Gap of a frustration-free condensate with 4 modes

N bosons with annihilators a, b, c, d have the Hamiltonian H/N, where H = B₁†B₁ + 3B₂†B₂ + 2B₃†B₃ + B₄†B₄ + 2B₅†B₅ and
B₁ = a² − ad
B₂ = ab − bc
B₃ = 2ac − bd
B₄ = b² − 4c²
B₅ = cd − d²
Bound the least nonzero level Δ as N → ∞.

All bounds are rounded outwards (lower ones down, upper ones up). The percentage width comes from the printed bounds.

H is a sum of positive terms hᵢⱼ, one for each pair of particles. On monomials in the creation operators it acts by differentiation, and is an integer matrix. Two particles: H = [[2,−1], [−2,1]] on a²,ad; H = [[3,−3], [−3,3]] on ab,bc; H = [[8,−4], [−4,2]] on ac,bd; H = [[2,−8], [−8,32]] on b²,c²; H = [[2,−4], [−2,4]] on cd,d². So a pair term has norm 34.

Upper bounds. A condensate φ on which every B vanishes has zero energy. Move one boson to an eigenvector of the weighted sum of ∇B∇Bᵀ/|φ|². That state is an eigenstate of H/N up to an error of order 1/√N, so each nonzero eigenvalue x is at least Δ. For example, by amplitudes a:b:c:d,
1:2:1:1 has [[21,−4,−4,−9], [−4,18,−36,4], [−4,−36,86,−10], [−9,4,−10,11]]/7, x(49x³ − 952x² + 3582x − 2476) = 0, so Δ ≤ 0.8938.

Lower bounds. H² sums products of pair terms that coincide (≥ 0), share one particle (T) or are disjoint (R ≥ 0). If T + tR ≥ κH for n particles and some fixed t, averaging over the n-subsets of N particles gives T + tR(n − 3)/(N − 3) ≥ κH(N − 2)/(n − 2). For large N the left side is at most H², so Δ ≥ κ/(n − 2).

Lower bounds on Δ as n grows. Knabe's version uses only the n-particle gap ε and the pair term's norm, and the other columns are κ/(n − 2):
n | largest matrix | gap ε of H ≥ | Knabe (ε − 34)/(n − 2) | t = 0 | t = 1 | t = 100 | seconds
3 | 20 | 0.1424 | none | fails (≈ −19) | fails (≈ −19) | fails (≈ −19) | 0.02
4 | 35 | 0.6077 | none | fails (≈ −10) | fails (≈ −8.2) | fails (≈ −2.9) | 0.02
5 | 56 | 1.233 | none | fails (≈ −6.7) | fails (≈ −4.5) | 0.515 | 0.03
7 | 120 | 2.98 | none | fails (≈ −3.7) | fails (≈ −2.0) | 0.791 | 0.05
10 | 286 | 6.86 | none | fails (≈ −2.1) | fails (≈ −0.81) | 0.839 | 0.3

So 0.839 ≤ Δ ≤ 0.8938, a width of 6.1% of the upper bound. A worst state (uncertified) at n = 10, t = 100 has mean composition 14:54:13:19%, against 14.3:57.1:14.3:14.3% for the best condensate above.